Borromean windows of AABC and its parts, in Gaussian wells

Particles move in the three-dimensional continuum at zero total momentum, with H = Σkᵢpᵢ² + gΣxᵢⱼ v(rᵢⱼ), p = −i∇ and v(r) = −exp(−r²). Here k = ħ²/2m is 1 for A, 1 for B and 1/3 for C, and x is 0.5 for AA, 1 for AB, 0.47 for AC and 0 for BC. Like particles are bosons. For AAB, AAC, ABC and AABC, numbered as written, bound the critical g above which H has negative spectrum. Which can be bound while none of their parts is?

Bounds are rounded outwards (lower ones down, upper ones up), which can only narrow a proved window. The table's ratios come from the printed bounds, and are also rounded outwards.

Counting nodes at zero energy shows that p² + gv first binds at g₀ ∈ [2.684, 2.6841]. So a pair binds at g₀(kᵢ + kⱼ)/x, which is in [10.736, 10.737] for AA, [5.368, 5.369] for AB and [7.614, 7.615] for AC.
If the kinetic energy T is at least Σaᵢⱼpᵢⱼ², with each pᵢⱼ conjugate to rᵢⱼ, then H ≥ 0 for g ≤ g₀ min(a/x). The naive shares (kᵢ + kⱼ)/(number of bodies − 1) drop each pair's overall motion, and Hall and Post's (kᵢ + kⱼ)(mᵢ + mⱼ)/Σm do not. Better still, take a simplex with squared edges Dᵢⱼ, put (Dⱼₗ − Dᵢₗ)/2Dᵢⱼ of each spectator's pₗ into pᵢⱼ, match T whenever pᵢ = −pⱼ and the rest vanish, and tune D until a is nearly proportional to x. Shares and their equations are exact rationals, used unrounded, and decimals of a/x are rounded down. In the other direction, a trial state has negative energy above g = ⟨T⟩/⟨−Σxv⟩.

AAB. For AA and AB, the naive a/x = (2, 1) gives 2.684, and Hall and Post's (8/3, 4/3) gives 3.578. Edges D₁₂ = 26 and D₁₃ = 21 give p₁₂ = (p₁ − p₂)/2 and p₁₃ = (p₁ − p₃)/2 − (5/42)p₂. Matching needs
a₁₂ + (338/441) a₁₃ = 2
(1/4) a₁₂ + (505/441) a₁₃ = 2
so T = (668/841) p₁₂² + (1323/841) (p₁₃² + p₂₃²). Now a/x ≥ (1.588, 1.573), and nothing binds up to 4.221. A Gaussian with ⟨r²⟩ ≈ (3.56, 2.90) has ⟨T⟩ ≤ 2.943 and ⟨Σxv⟩ ≤ −0.4786, so its energy is negative from g = 6.150.

AAC. For AA and AC, the naive a/x = (2, 1.418) gives 3.805, and Hall and Post's (8/5, 2.269) gives 4.294. Edges D₁₂ = 32 and D₁₃ = 23 give p₁₂ = (p₁ − p₂)/2 and p₁₃ = (p₁ − p₃)/2 − (9/46)p₂. Matching needs
a₁₂ + (512/529) a₁₃ = 2
(1/4) a₁₂ + (578/529) a₁₃ = 4/3
so T = (142/135) p₁₂² + (529/540) (p₁₃² + p₂₃²). Now a/x ≥ (2.103, 2.084), and nothing binds up to 5.593. A Gaussian with ⟨r²⟩ ≈ (3.76, 2.76) has ⟨T⟩ ≤ 2.227 and ⟨Σxv⟩ ≤ −0.2724, so its energy is negative from g = 8.176.

ABC. For AB and AC, the naive a/x = (1, 1.418) gives 2.684, and Hall and Post's (4/5, 2.269) gives only 2.147. Edges D₁₂ = 29, D₁₃ = 111 and D₂₃ = 114 give p₁₂ = (p₁ − p₂)/2 + (3/58)p₃, p₁₃ = (p₁ − p₃)/2 + (85/222)p₂ and p₂₃ = (p₂ − p₃)/2 + (41/114)p₁. Matching needs
a₁₂ + 0.0137 a₁₃ + 0.0197 a₂₃ ≈ 2
0.2010 a₁₂ + a₁₃ + 0.7390 a₂₃ ≈ 1.333
0.3044 a₁₂ + 0.7795 a₁₃ + a₂₃ ≈ 1.333
so T ≈ 1.987 p₁₂² + 0.9333 p₁₃² + 0.0009314 p₂₃². Now a/x ≥ (1.987, 1.985), and nothing binds up to 5.327. A Gaussian with ⟨r²⟩ ≈ (2.71, 4.50, 5.10) has ⟨T⟩ ≤ 2.133 and ⟨Σxv⟩ ≤ −0.2714, so its energy is negative from g = 7.860.

AABC. For AA, AB and AC, the naive a/x = (4/3, 2/3, 0.9456) gives 1.789, and Hall and Post's (4/3, 2/3, 1.891) gives 1.789. Edges D₁₂ = 50, D₁₃ = 44, D₁₄ = 49 and D₃₄ = 53 give p₁₂ = (p₁ − p₂)/2, p₁₃ = (p₁ − p₃)/2 − (3/44)p₂ + (1/22)p₄, p₁₄ = (p₁ − p₄)/2 − (1/98)p₂ + (9/98)p₃ and p₃₄ = (p₃ − p₄)/2 + (5/106)(p₁ + p₂). Matching needs
a₁₂ + 0.6457 a₁₃ + 0.5206 a₁₄ ≈ 2
(1/4) a₁₂ + 1.1865 a₁₃ + 0.1770 a₁₄ + 0.2051 a₃₄ ≈ 2
(1/4) a₁₂ + 0.2195 a₁₃ + 1.2399 a₁₄ + 0.2994 a₃₄ ≈ 1.333
0.5950 a₁₃ + 0.7005 a₁₄ + a₃₄ ≈ 1.333
so T ≈ 0.7259 p₁₂² + 1.430 (p₁₃² + p₂₃²) + 0.6732 (p₁₄² + p₂₄²) + 0.01057 p₃₄². Now a/x ≥ (1.451, 1.430, 1.432), and nothing binds up to 3.838. A Gaussian with ⟨r²⟩ ≈ (3.25, 2.89, 3.14, 3.44) has ⟨T⟩ ≤ 3.701 and ⟨Σxv⟩ ≤ −0.6607, so its energy is negative from g = 5.602.

Sums of correlated Gaussians (their number and time in brackets) give upper bounds. A cluster also has negative spectrum once any part of it does, which gives the better upper bound 5.369 for ABC (from AB). The last column is the critical g relative to the g at which one of the cluster's pairs first binds, so it is at most 1.
cluster | critical g ≥ | ≤, small basis | ≤, large basis | ratio
AAB | 4.221 | 4.964 (8, 0.1 s) | 4.937 (32, 1.1 s) | [0.786, 0.920]
AAC | 5.593 | 6.675 (8, 0.1 s) | 6.647 (32, 1.1 s) | [0.734, 0.873]
ABC | 5.327 | 5.400 (8, 0.09 s) | 5.374 (32, 0.5 s) | [0.992, 1.000]
AABC | 3.838 | 4.774 (10, 0.2 s) | 4.738 (48, 4.7 s) | [0.714, 0.883]
AAB is bound with no bound part for 4.937 < g ≤ 5.368. AAC is bound with no bound part for 6.647 < g ≤ 7.614. For ABC no window below the pair's 5.368 is proved. AABC has negative spectrum before any pair does, but AAB is only excluded up to 4.221, so which of them binds first is undecided.